A donor and its image at an impenetrable interface

Let r₁ and r₂ be the distances from z = −2 and z = 2 on the axis. An electron is kept to z > 0, with ψ = 0 on the boundary and H = −½∇² + 0.25/r₁ − 1/r₂ (its own image is neglected), in effective atomic units. Enclose E, the lowest level that is odd in y, in the continuum (y, z) plane.

Bounds are rounded outwards (lower ones down, upper ones up), as are the least and greatest ratios before they are added. Gaps come from the printed numbers.

Removing the wall and the repulsion gives E ≥ −2/9.

With ξ, η = (r₁ ± r₂)/4 and ψ = y f(ξ)g(η), 2r₁r₂(H − ε)ψ/ψ = α(ξ) + β(η), where
  αf = (1 − ξ²)f″ − 3ξf′ − (8εξ² + 3ξ)f,
  βg = (η² − 1)g″ + 3ηg′ + (8εη² − 5η)g.
For positive f and g that vanish at the wall, min α + min β ≥ 0 proves E ≥ ε, and max α + max β ≤ 0 proves E ≤ ε, since (H − ε)ψ/ψ then has one sign (Barta). Write ε = −p²/8. Put t = (ξ − 1)/(ξ + 1) in f and η = 1 − t in g, with derivatives in t from now on. The form f = e^(−pξ)(ξ + 1)^σ u(t), with σ = 1.5/p − 1.5, keeps α bounded. When a quotient's numerator and denominator are expanded in t^j(1 − t)^(n − j), it is a weighted mean of the ratios of their coefficients.

At p = 1.01:
  20402αu = −(20402t − 40804t² + 20402t³)u″ − (30603 − 123834.08t + 10807t²)u′ + (21878.6402 + 147t)u,
  u = 1,
  α = (21878.6402 + 147t)/20402,
  with ratios 21878.6402/20402 ≈ 1.072, 22025.6402/20402 ≈ 1.080.
  βg = −(2t − t²)g″ − (3 − 3t)g′ − (6.0201 − 7.0402t + 1.0201t²)g, and a finite β needs g″(1) = 0,
  g = (1 − t)(68 − 45t + 25t² − 7t³ + 6t⁴ − 4t⁵ + 2t⁶) = 68 − 113t + 70t² − 32t³ + 13t⁴ − 10t⁵ + 6t⁶ − 2t⁷,
  β = (−70.3668 + 49.6381t − 4.6783t² − 151.9498t³ + 335.0955t⁴ − 298.5377t⁵ + 79.6784t⁶ + 18.1608t⁷ − 2.0402t⁸)/(68 − 45t + 25t² − 7t³ + 6t⁴ − 4t⁵ + 2t⁶),
  with ratios −70.3668/68 ≈ −1.035, −513.2963/499 ≈ −1.029, −1627.482/1614 ≈ −1.008, −3078.1603/3006 ≈ −1.024, −3683.1705/3531 ≈ −1.043, −2774.427/2683 ≈ −1.034, −1322.9045/1290 ≈ −1.026, −381/360 ≈ −1.058, −45/45 ≈ −1.000.
Since 1.07 − 1.06 > 0, E ≥ −0.12752.

At p = 0.99:
  2178αu = −(2178t − 4356t² + 2178t³)u″ − (3267 − 12914.88t + 1023t²)u′ + (2019.8178 − 17t)u,
  u = 1,
  α = (2019.8178 − 17t)/2178,
  with ratios 2019.8178/2178 ≈ 0.927, 2002.8178/2178 ≈ 0.920.
  βg = −(2t − t²)g″ − (3 − 3t)g′ − (5.9801 − 6.9602t + 0.9801t²)g,
  g = (1 − t)(18 − 12t + 8t² − 5t³ + 5t⁴ − 3t⁵ + t⁶) = 18 − 30t + 20t² − 13t³ + 10t⁴ − 8t⁵ + 4t⁶ − t⁷,
  β = (−17.6418 − 2.9552t + 83.995t² − 224.6567t³ + 285.4577t⁴ − 176.3582t⁵ + 31.2388t⁶ + 9.9005t⁷ − 0.9801t⁸)/(18 − 12t + 8t² − 5t³ + 5t⁴ − 3t⁵ + t⁶),
  with ratios −17.6418/18 ≈ −0.980, −144.0896/132 ≈ −1.092, −430.6618/428 ≈ −1.006, −770.6867/799 ≈ −0.965, −916.2588/940 ≈ −0.975, −692.5672/715 ≈ −0.969, −327.7612/344 ≈ −0.953, −96/96 ≈ −1.000, −12/12 ≈ −1.000.
Since 0.93 − 0.95 < 0, E ≤ −0.12251.

Polynomials fitted to flatten α and β do better, and are checked exactly. Numerical solutions guide the fits and each ε. The ranges are taken at ε ≈ E, and gaps are relative to the free level's binding 2/9 for charge 1.
degree | range of α | range of β | lower | upper | relative gap | seconds
2 | 3.5e-6 | 6.0 | −0.29 | −0.01 | 1.3 | 0.1
3 | 2.7e-7 | 0.83 | −0.140 | −0.106 | 0.15 | 0.07
4 | 3.2e-8 | 0.42 | −0.134 | −0.117 | 0.077 | 0.07
6 | 7.2e-10 | 0.018 | −0.12601 | −0.12527 | 0.0033 | 0.09
8 | 2.4e-11 | 8.1e-4 | −0.125671 | −0.125637 | 1.5e-4 | 0.09
11 | 2.4e-13 | 6.5e-6 | −0.12565450 | −0.12565422 | 1.3e-6 | 0.1
15 | 3.6e-15 | 9.0e-9 | −0.12565436095 | −0.12565436057 | 1.7e-9 | 0.2
α and β approach the separation constants 1.019 and −1.019 (uncertified).

Varying the nucleus's z:
nucleus's z | lower | upper
1.4 | −0.09161 | −0.09160
1.8 | −0.11467 | −0.11466
2 | −0.12566 | −0.12565
2.8 | −0.15967 | −0.15966